Consistent marginals for the spin-1 Ising J₁–J₂ chain with a field along z

Each site n ∈ ℤ has a spin Sₙ of length 1 (ħ = 1), and

H = Σₙ [−SˣₙSˣₙ₊₁ − SˣₙSˣₙ₊₂ − 2 Sᶻₙ].

Bound the ground-state energy per site, e, by requiring a cluster's density matrix to look translation invariant.

Gaps and percentages come from the printed, rounded numbers, unless stated otherwise.

On S₁S₂S₃, sharing each term equally among its copies gives

K = −(1/2) (Sˣ₁Sˣ₂ + Sˣ₂Sˣ₃) − Sˣ₁Sˣ₃ − (2/3) (Sᶻ₁ + Sᶻ₂ + Sᶻ₃),

whose translates add up to H. The sectors of K begin at −2.55421 for even parity of the number of steps down from all spins up and −2.492 for odd. So e ≥ −2.5543 (bounds are verified and rounded outwards). Averaged over translations, the true state has the same reduced density matrix (marginal) on S₁S₂ and S₂S₃, and minimizing ⟨K⟩ under that condition raises the bound to −2.5418. To see what matters, each row below requires one more operator to have the same mean on all its copies in the cluster. Each was picked for its gain and simplicity, from up to 13 tried at that step.

operator | copies' means in the previous optimal density matrix | e ≥ | part of the full gain so far
Sᶻₙ | 0.56, 0.67, 0.56 | −2.5425 | 94%
(Sˣₙ)² | 0.828, 0.835, 0.828 | −2.5419 | 99%

The multipliers of these conditions add terms that cancel between translates. Rounded, they give the certificate

K′ = −0.5 Sˣ₁Sˣ₂ − 0.5 Sˣ₂Sˣ₃ − Sˣ₁Sˣ₃ − 0.82 Sᶻ₁ − 0.36 Sᶻ₂ − 0.82 Sᶻ₃ − 0.1 (Sˣ₁)² + 0.2 (Sˣ₂)² − 0.1 (Sˣ₃)².

The sectors of K′ begin at −2.5420 for even parity and −2.487 for odd. So e ≥ −2.5420. The last row's −2.5419 uses the multipliers before rounding, and the full −2.5418 uses all the conditions, in separate certificates.

On S₁…S₄, equal shares give −2.52922, and equal marginals on S₁S₂S₃ and S₂S₃S₄ give −2.51965.

operator | copies' means in the previous optimal density matrix | e ≥ | part of the full gain so far | lost if only this row is dropped (from unrounded values)
Sᶻₙ | 0.61, 0.51, 0.51, 0.61 | −2.52032 | 93% | 5%
(Sᶻₙ)²(Sᶻₙ₊₁)² | 0.470, 0.463, 0.470 | −2.52006 | 96% | 0.3%
(Sᶻₙ)²(Sˣₙ₊₁)² | 0.549, 0.550, 0.551 | −2.52002 | 96% | 0.1%
(Sˣₙ)²Sᶻₙ₊₁ | 0.450, 0.449, 0.448 | −2.51997 | 97% | 2%
SʸₙSʸₙ₊₁ | −0.054, −0.050, −0.052 | −2.51988 | 98% | 2%
(Sᶻₙ)²Sᶻₙ₊₁ | 0.395, 0.397, 0.397 | −2.51976 | 99% | 1%

Rounded, the multipliers of these conditions give

K″ = −0.34 Sˣ₁Sˣ₂ − 0.32 Sˣ₂Sˣ₃ − 0.34 Sˣ₃Sˣ₄ − 0.5 Sˣ₁Sˣ₃ − 0.5 Sˣ₂Sˣ₄ − 0.28 Sᶻ₁ − 0.82 Sᶻ₂ − 0.66 Sᶻ₃ − 0.24 Sᶻ₄ + 0.06 (Sᶻ₁)²(Sᶻ₂)² − 0.04 (Sᶻ₂)²(Sᶻ₃)² − 0.02 (Sᶻ₃)²(Sᶻ₄)² − 0.02 (Sᶻ₁)²(Sˣ₂)² + 0.02 (Sᶻ₃)²(Sˣ₄)² + 0.3 (Sˣ₁)²Sᶻ₂ − 0.06 (Sˣ₂)²Sᶻ₃ − 0.24 (Sˣ₃)²Sᶻ₄ − 0.18 Sʸ₁Sʸ₂ + 0.06 Sʸ₂Sʸ₃ + 0.12 Sʸ₃Sʸ₄ − 0.12 (Sᶻ₁)²Sᶻ₂ + 0.04 (Sᶻ₂)²Sᶻ₃ + 0.08 (Sᶻ₃)²Sᶻ₄.

The sectors of K″ begin at −2.51981 for even parity and −2.502 for odd. So e ≥ −2.51981. The last row's −2.51976 uses the multipliers before rounding, and the full −2.51965 uses all the conditions, in separate certificates.

Matrix-product states of bond dimension χ give e ≤ −2.5043 (χ = 2) and −2.5050 (χ = 4 to 32). The best product state found has −2.50000, so the correlation energy is about 0.00500. The table's three lower bounds impose no condition, equal means for the terms of H, and equal marginals. The gap from the third to −2.5050 is given relative to the correlation energy.

cluster | states | no condition | terms of H | marginals | gap | time
S₁S₂S₃ | 27 | −2.5543 | −2.5425 | −2.5418 | 736% | 0.02 s
S₁…S₄ | 81 | −2.52922 | −2.5202 | −2.51965 | 293% | 0.04 s
S₁…S₅ | 243 | −2.534 | −2.5107 | −2.5094 | 88% | 1 s

Hence −2.5094 ≤ e ≤ −2.5050. The lower bound comes from the marginals on S₁…S₅, by a separate certificate that is not printed. On S₁…S₅, operators outside H close 23% of the gap left at −2.5107.

uncertified mean | optimum on 3 spins | on 5 | trial state
SˣₙSˣₙ₊₁ | 0.682 | 0.727 | 0.742
SˣₙSˣₙ₊₂ | 0.682 | 0.727 | 0.741
Sᶻₙ | 0.589 | 0.528 | 0.511
(Sˣₙ)² | 0.830 | 0.860 | 0.869

The optimum has entropy under 0.01 bits on S₁S₂S₃ but 0.92 on S₁S₂, a drop that no translation-invariant state can have. On S₁…S₅ the drop is 0.95 bits.

With coefficient g on O = Sᶻₙ, equal marginals within S₁…S₄ and freshly optimized trial states with χ ≤ 16 give:

g | e ≥ | e ≤ | product state | gap | ⟨O⟩ at the optimum | in the trial state
−0.5 | −2.031280 | −2.031267 | −2.031250 | too little correlation energy | 0.125 | 0.125
−1 | −2.12556 | −2.12528 | −2.12500 | 100% | 0.253 | 0.251
−2 | −2.51965 | −2.5050 | −2.50000 | 293% | 0.553 | 0.511
−3 | −3.236 | −3.160 | −3.125 | 217% | 0.847 | 0.828
−4 | −4.142 | −4.088 | −4.000 | 61% | 0.943 | 0.964